From DQG towards DQG+T1+T2, one inequality at a time: the 1-borylallyl radical (H₂BCHCHCH₂), (5e, 6o)

The model geometry is planar Cs, with these bond lengths in Å: C1–C2 1.36; C2–C3 1.40; B–C3 1.52; C1–H1 1.08; C1–H2 1.08; C2–H3 1.08; C3–H4 1.09; B–H5 1.17; B–H6 1.17. Angles: C3–C2–C1 124°, B–C3–C2 124°, H3–C2–C1 118°, H1–C1–C2 122°, H2–C1–C2 121°, H4–C3–C2 115°, H5–B–C3 120°, H6–B–C3 120°. Dihedrals: B–C3–C2–C1 180°, C3–C2–C1–H1 180°, H5–B–C3–C2 180°. H is the Coulomb Hamiltonian of 5 electrons in the 6 natural orbitals of a ²A″ CASSCF/cc-pVDZ solution, with 12 inner orbitals (12 a′) kept full. This finite model is defined by its integrals in double precision, and its lower bounds say nothing about the continuum.

Orbitals (Cs labels; main atomic weights; outer means beyond the valence shells):
1 (a′): σ(B–H5); H5 1s 50%, B 2p 35%
2 (a″): π(C–C); C2 2p 48%, C1 2p 30%
3 (a″): π(B–C3); C3 2p 48%, C1 2p 37%
4 (a″): π*(C–C); C2 2p 51%, C1 2p 32%
5 (a′): σ*(B–H5); H5 1s 48%, B 2p 27%
6 (a″): partly outer

The determinant Φ with occupations |221000⟩ and unpaired spins up lies at −141.7188 hartree. E is H's lowest doublet eigenvalue, in millihartree (mEh) from there, and −E will be called the correlation energy. Starting from the DQG lower bound, how much does each short violated inequality of type T1 or T2 buy?

Energy bounds are rounded outwards (lower ones down, upper ones up). The gaps and percentages that follow come from the printed numbers.

⟨H⟩ is linear in the one- and two-electron density matrices (the moments), so its minimum under conditions that every state obeys is a lower bound, here certified in interval arithmetic. The minimizing moments are called the optimum. With annihilators a, occupations n = a†a and their total N, ⟨B†B⟩ ≥ 0 for any linear combination B of monomials aa (D), a†a† (Q) or a†a (G). For aaa (T1) or a†aa (T2), the three-electron terms cancel in ⟨B†B + BB†⟩ ≥ 0. With S_z = S = 1/2, the sum rules are ⟨X(N↑ − 3)⟩ = ⟨X(N↓ − 2)⟩ = ⟨XS₊⟩ = 0 for X = 1 or a†a.

Full CI (108 ²A″ functions) gives a state Ψ with the leading weights |221000⟩ 0.920, |211100⟩ 0.047, |201200⟩ 0.020, |021020⟩ 0.0065, |021002⟩ 0.0035, |210200⟩ 0.00084 and occupations 1.978, 1.910, 1.000, 0.090, 0.014, 0.008. Ψ proves E ≤ −56.4509 and is numerically exact, so a lower bound's gap to that is its own slack. DQG gives E ≥ −56.876, a gap of 0.75% of the correlation energy, and DQG+T1+T2 gives E ≥ −56.4524 (0.0027%, in 2.6 s). Each step below finds a few monomials that expose a violation in the last optimum, imposes the condition on all their combinations (a small block of its matrix), and minimizes again. Progress is given as a share of the way from DQG to DQG+T1+T2. Moments are uncertified, and those of the DQG optimum include the occupations 1.977, 1.910, 1.000, 0.090, 0.014, 0.008.

Step 1. The optimum violates T2 on orbitals 1 [σ(B–H5)] and 2 [π(C–C)]. For B = a†₁↑a₂↓a₁↓ (braces are anticommutators), {B†, B} = (1−n₁↑)n₁↓n₂↓ + n₁↑(1−n₁↓)(1−n₂↓) = n₁↑ − n₁↑n₁↓ − n₁↑n₂↓ + n₁↓n₂↓ has the rounded mean 0.000 in Ψ, but −0.002 in that optimum. Then E ≥ −56.873, up by 0.003, and 0.7% of the way.

Step 2. The optimum violates T2 on orbitals 1 [σ(B–H5)], 3 [π(B–C3)] and 4 [π*(C–C)]. Take B₁ = a†₁↑a₄↓a₃↑ and B₂ = a†₁↑a₃↓a₃↑.
rounded mean of | Ψ | after step 1
{B₁†, B₁} = (1−n₁↑)n₃↑n₄↓ + n₁↑(1−n₃↑)(1−n₄↓) = n₁↑ − n₁↑n₃↑ − n₁↑n₄↓ + n₃↑n₄↓ | 0.0319 | 0.0288
{B₂†, B₂} = (1−n₁↑)n₃↑n₃↓ + n₁↑(1−n₃↑)(1−n₃↓) | 0.0013 | 0.0002
{B₁†, B₂} = [(1−n₁↑)n₃↑ − n₁↑(1−n₃↑)]a†₄↓a₃↓ = −(n₁↑ − n₃↑)a†₄↓a₃↓ | −0.0052 | −0.0061
In the last column the cross term's size exceeds the Cauchy–Schwarz limit √(0.0288×0.0002) = 0.0024. For B = B₁ + 4B₂, ⟨B†B + BB†⟩ = 0.0288 + 16×0.0002 − 8×0.0061 = −0.0168, against 0.0111 in Ψ. Then E ≥ −56.872, up by 0.001, and 0.9% of the way.

Step 3. The optimum violates T2 on orbitals 1 [σ(B–H5)], 2 [π(C–C)] and 4 [π*(C–C)]. Take B₁ = n₁↑a₂↓, B₂ = n₁↓a₂↓ and B₃ = a†₁↑a₄↑a₁↓.
rounded mean of | Ψ | after step 2
{B₁†, B₁} = n₁↑n₂↓ + n₁↑(1−n₂↓) = n₁↑ | 0.9889 | 0.9889
{B₂†, B₂} = n₁↓n₂↓ + n₁↓(1−n₂↓) | 0.9888 | 0.9886
{B₃†, B₃} = (1−n₁↑)n₁↓n₄↑ + n₁↑(1−n₁↓)(1−n₄↑) | 0.0001 | 0.0002
{B₁†, B₂} = n₁↑n₁↓n₂↓ + n₁↑n₁↓(1−n₂↓) = n₁↑n₁↓ | 0.9888 | 0.9885
{B₁†, B₃} = −a†₁↑a†₂↓a₁↑a†₁↑a₄↑a₁↓ = −a†₁↑a†₂↓a₄↑a₁↓ | 0.0000 | −0.0010
{B₂†, B₃} = −a†₁↑a₄↑a₁↓a†₁↓a†₂↓a₁↓ = a†₁↑a†₂↓a₄↑a₁↓ | 0.0000 | 0.0010
For B = B₁ − B₂ + B₃, the last column gives ⟨B†B + BB†⟩ = 0.9889 + 0.9886 + 0.0002 − 2×0.9885 − 2×0.0010 − 2×0.0010 = −0.0033, against 0.0002 in Ψ. Then E ≥ −56.870, up by 0.002, and 1.4% of the way.

Step 4. The optimum violates T2 on orbitals 3 [π(B–C3)], 4 [π*(C–C)] and 6 [partly outer]. Take B₁ = a†₆↑a₆↓a₄↓ and B₂ = a†₆↑a₆↓a₃↓.
rounded mean of | Ψ | after step 3
{B₁†, B₁} = n₄↓(1−n₆↑)n₆↓ + (1−n₄↓)n₆↑(1−n₆↓) = n₆↑ − n₄↓n₆↑ + n₄↓n₆↓ − n₆↑n₆↓ | 0.0003 | 0.0000
{B₂†, B₂} = n₃↓(1−n₆↑)n₆↓ + (1−n₃↓)n₆↑(1−n₆↓) | 0.0001 | 0.0000
{B₁†, B₂} = [(1−n₆↑)n₆↓ − n₆↑(1−n₆↓)]a†₄↓a₃↓ = −(n₆↑ − n₆↓)a†₄↓a₃↓ | 0.0001 | 0.0004
In the last column B₁ has a mean square of about zero, which by Cauchy–Schwarz leaves no room for such a cross term. For B = B₁ − B₂, ⟨B†B + BB†⟩ = 0.0000 + 0.0000 − 2×0.0004 = −0.0008, against 0.0002 in Ψ. Then E ≥ −56.868, up by 0.002, and 1.9% of the way.

Step 5. The optimum violates T2 on orbitals 3 [π(B–C3)] and 5 [σ*(B–H5)]. For B = a†₅↑a₅↓a₃↓, {B†, B} = n₃↓(1−n₅↑)n₅↓ + (1−n₃↓)n₅↑(1−n₅↓) = n₅↑ − n₃↓n₅↑ + n₃↓n₅↓ − n₅↑n₅↓ has the mean 0.0001 in Ψ, but −0.0004 in that optimum. Then E ≥ −56.868, with no visible gain.

Step 6. The optimum violates T2 on orbitals 2 [π(C–C)] and 5 [σ*(B–H5)]. For B = a†₅↓a₅↑a₂↑, {B†, B} = n₂↑n₅↑(1−n₅↓) + (1−n₂↑)(1−n₅↑)n₅↓ = n₅↓ + n₂↑n₅↑ − n₂↑n₅↓ − n₅↑n₅↓ has the mean 0.0001 in Ψ, but −0.0004 in that optimum. Then E ≥ −56.867, up by 0.001, and 2.1% of the way.

Step 7. The optimum violates T2 on orbitals 1 [σ(B–H5)], 3 [π(B–C3)] and 6 [partly outer]. Take B₁ = a†₁↓a₃↑a₁↑ and B₂ = a†₁↓a₆↑a₁↑.
rounded mean of | Ψ | after step 6
{B₁†, B₁} = n₁↑(1−n₁↓)n₃↑ + (1−n₁↑)n₁↓(1−n₃↑) = n₁↓ − n₁↑n₁↓ + n₁↑n₃↑ − n₁↓n₃↑ | 0.00006 | 0.00033
{B₂†, B₂} = n₁↑(1−n₁↓)n₆↑ + (1−n₁↑)n₁↓(1−n₆↑) | 0.00007 | 0.00006
{B₁†, B₂} = [n₁↑(1−n₁↓) − (1−n₁↑)n₁↓]a†₃↑a₆↑ = (n₁↑ − n₁↓)a†₃↑a₆↑ | 0.00000 | 0.00055
In the last column the cross term's size exceeds the Cauchy–Schwarz limit √(0.00033×0.00006) = 0.00014. For B = B₁ − B₂, ⟨B†B + BB†⟩ = 0.00033 + 0.00006 − 2×0.00055 = −0.00071, against 0.00013 in Ψ. Then E ≥ −56.862, up by 0.005, and 3.3% of the way.

Step 8. The optimum violates T2 on orbitals 1 [σ(B–H5)], 2 [π(C–C)], 3 [π(B–C3)] and 4 [π*(C–C)]. Take B₁ = a†₁↓a₄↓a₄↑, B₂ = a†₁↓a₄↓a₃↑ and B₃ = a†₁↓a₄↓a₂↑.
rounded mean of | Ψ | after step 7
{B₁†, B₁} = (1−n₁↓)n₄↑n₄↓ + n₁↓(1−n₄↑)(1−n₄↓) = n₁↓ − n₁↓n₄↑ − n₁↓n₄↓ + n₄↑n₄↓ | 0.9208 | 0.9247
{B₂†, B₂} = (1−n₁↓)n₃↑n₄↓ + n₁↓(1−n₃↑)(1−n₄↓) | 0.0319 | 0.0298
{B₃†, B₃} = (1−n₁↓)n₂↑n₄↓ + n₁↓(1−n₂↑)(1−n₄↓) | 0.0085 | 0.0081
{B₁†, B₂} = [(1−n₁↓)n₄↓ − n₁↓(1−n₄↓)]a†₄↑a₃↑ = −(n₁↓ − n₄↓)a†₄↑a₃↑ | 0.0098 | 0.0100
{B₁†, B₃} = [(1−n₁↓)n₄↓ − n₁↓(1−n₄↓)]a†₄↑a₂↑ = −(n₁↓ − n₄↓)a†₄↑a₂↑ | −0.0845 | −0.0850
{B₂†, B₃} = [(1−n₁↓)n₄↓ − n₁↓(1−n₄↓)]a†₃↑a₂↑ = −(n₁↓ − n₄↓)a†₃↑a₂↑ | 0.0028 | 0.0043
For B = B₁ − 2B₂ + 10B₃, the last column gives ⟨B†B + BB†⟩ = 0.9247 + 4×0.0298 + 100×0.0081 − 4×0.0100 − 20×0.0850 − 40×0.0043 = −0.0581, against 0.0572 in Ψ. Then E ≥ −56.860, up by 0.002, and 3.8% of the way.

Some later steps, taken in the same way:
step | type | the block's lowest eigenvalue | E ≥ | of the way | gap over −E
10 | T2 | −0.00027 | −56.859 | 4.0% | 0.72%
15 | T2 | −0.00049 | −56.854 | 5.2% | 0.71%
20 | T2 | −0.00016 | −56.829 | 11% | 0.67%
30 | T2 | −0.00016 | −56.808 | 16% | 0.63%
40 | T1 | −0.00022 | −56.796 | 19% | 0.61%

At step 10, withdrawing the block of step 1, 2, 3, 4, 5, 6, 7 or 8 would cost under 0.001, 0.002, 0.002, 0.006, 0.001, under 0.001, 0.006 or 0.001 mEh. After step 40, the whole matrices still have an eigenvalue of −0.00055 in T1 and −0.0021 in T2.